Lower bounds from smaller clusters, for d p μ⁻ μ⁻

Four point charges move in continuous three-dimensional space, with H = Σ pᵢ²/2mᵢ + Σᵢ<ⱼ qᵢqⱼ/rᵢⱼ and ħ = 1. Particles 1 to 4 are d, p, μ⁻, μ⁻, with charges +1, +1, −1, −1 and masses 17.75, 8.88, 1, 1 in muon masses, so that energies are in muonic hartree. Only Coulomb forces act, and nothing decays. E is the bottom of the spectrum, at zero total momentum, with identical particles symmetric in space. Labels such as 13 name groups of particles. Bound E by splitting H.

Bounds are rounded outwards (lower ones down, upper ones up), with the hydrogen molecules' inverse masses rounded down. Gaps, and percentages of them, come from the printed numbers.

If H is split into pieces, E is at least the sum of their ground energies. An attraction −g/r with kinetic energy νk²/2, where the momentum k is conjugate to the separation, has the ground energy −g²/(2ν). An isolated pair has ν = 1/mᵢ + 1/mⱼ:
attracting pairs | g | ν | energy alone
13, 14 | 1 | 1/17.75 + 1 | −0.4733
23, 24 | 1 | 1/8.88 + 1 | −0.4494

Drop the repulsions (12, 34) and divide each particle's kinetic energy equally among its attractions. Rounded down, the pairs get ν₁₃ = ν₁₄ = 0.5281; ν₂₃ = ν₂₄ = 0.5563, so E ≥ −½[2 × 1/0.5281 + 2 × 1/0.5563] ≥ −3.6912. Tuning the shares was found to gain under 1%.

At zero total momentum p₁ can be eliminated, and any combination Σcₙpₙ with cⱼ − cᵢ = 1 (and c₁ = 0) is conjugate to the separation of i and j. A semidefinite program picks
k₁₃ = 0.229p₂ + p₃ + 0.12p₄, ν₁₃ = 0.669
k₁₄ = 0.229p₂ + 0.12p₃ + p₄, ν₁₄ = 0.669
k₂₃ = −0.268p₂ + 0.732p₃ − 0.104p₄, ν₂₃ = 0.686
k₂₄ = −0.268p₂ − 0.104p₃ + 0.732p₄, ν₂₄ = 0.686
To three decimals, Σνk² is 0.169p₂² + 1.054p₃² + 1.054p₄² + 0.112p₂·p₃ + 0.112p₂·p₄ + 0.112p₃·p₄, and twice the kinetic energy is 0.169p₂² + 1.056p₃² + 1.056p₄² + 0.113p₂·p₃ + 0.113p₂·p₄ + 0.113p₃·p₄. Unrounded, the latter minus the former is positive semidefinite. So E ≥ −½[2 × 1/0.669 + 2 × 1/0.686] ≥ −2.9525.

A triple can also keep part of a repulsion. Each takes a positive part of the kinetic form, which fixes its three ν (rounded here, with their shares of the isolated values; the rest of each is spent in triples that lack that pair). Its energy is at least inf (hφ)/φ for its Hamiltonian h and any φ > 0 (Barta). Here log φ is a polynomial of 255 terms in compactified distances, and Bernstein expansions verify the infimum. With optimized shares:
134: potential −0.46/r₁₃ − 0.46/r₁₄ + 0.5/r₃₄, with ν₁₃ = 0.3439 (33%), ν₁₄ = 0.3439 (33%), ν₃₄ = 0.2969 (15%). Its pair 13 alone would have −0.3076, and the triple is above −0.31137.
234: potential −0.45/r₂₃ − 0.45/r₂₄ + 0.5/r₃₄, with ν₂₃ = 0.3482 (31%), ν₂₄ = 0.3482 (31%), ν₃₄ = 0.1495 (7.5%). Its pair 23 alone would have −0.2908, and the triple is above −0.29458.
123 (and likewise 124): potential −0.54/r₁₃ − 0.55/r₂₃ + 0.5/r₁₂, with ν₁₃ = 0.5980 (57%), ν₂₃ = 0.6143 (55%), ν₁₂ = 0.0036 (2.1%). Its pair 23 alone would have −0.2462, and the triple is above −0.31078.
So E ≥ −0.31137 − 0.29458 − 2 × 0.31078 ≥ −1.2276.

Alternatively, keep all six forces. At each distance R of its nuclei, a hydrogen molecule's electrons lie above the clamped curve W(R), which includes 1/R and is bounded below separately. Let −ε(s) be the resulting lower bound on the nuclear motion sk²/2 + W, so that ε(0) = 1.1746. Let 3 and 4 play the molecule's electrons, with an inverse mass of at least a = 1, and keep only the relative motion of 1 and 2, whose inverse masses, rounded down, add up to ν = 0.16893. Scaling gives s = ν/a ≥ 0.16, and E ≥ −ε/a = −1.0707/1 ≥ −1.0707. Better, give a share θ of the whole potential to this molecule, with a = 0.9983, and the rest to a second, of opposite charges, in which 1 and 2 play the electrons, with inverse mass b = 0.05633. What is left lets the nuclei vibrate with s = (0.16893 − 2b)/a ≥ 0.056 and (2 − 2a)/b ≥ 0.06. So E ≥ −1.1086θ²/a − 1.1066(1 − θ)²/b, whose maximum, near θ = 0.946, is at least −1.0511.

From above, 200 correlated Gaussians give E ≤ −0.9995, in ball arithmetic. Relative to that energy:
pieces | E ≥ | gap | seconds
pairs, equal shares | −3.6912 | 269% | –
pairs, mixed momenta | −2.9525 | 195% | 0.04
triples | −1.2276 | 23% | 90
one hydrogen molecule | −1.0707 | 7.1% | –
two hydrogen molecules | −1.0511 | 5.2% | –
Thus −1.0511 ≤ E ≤ −0.9995, from the row for two hydrogen molecules. Triples close 88% of the gap that pairs leave.

The rest is uncertified. The triples' own trial energies add up to −1.2174, so up to about 4.5% of their gap comes from bounding them, and the rest from the splitting. With the repulsions dropped, the best triples would give about −2.82. In the Gaussian state the repulsion is 0.529 (12) and 0.470 (34), or 51% of the pairs' gap of 1.9530. Each triple's mean in that state exceeds its bound. The last column is the loss, relative to |E|, of the best splitting without that triple and its copies.
triple | mean | excess, over all copies | loss without it
134 | −0.22915 | 0.08222 | 17%
234 | −0.20928 | 0.08530 | 17%
123 (×2) | −0.28057 | 0.06042 | 87%

The relaxations' optimal ⟨1/r⟩, beside the Gaussian state's:
pairs | coupling | pairs' optimum | triples' optimum | Gaussians
12 | +1 | dropped | 0.47 | 0.529
13, 14 | −1 | 1.49 | 0.80 | 0.765
23, 24 | −1 | 1.46 | 0.78 | 0.734
34 | +1 | dropped | 0.24 | 0.470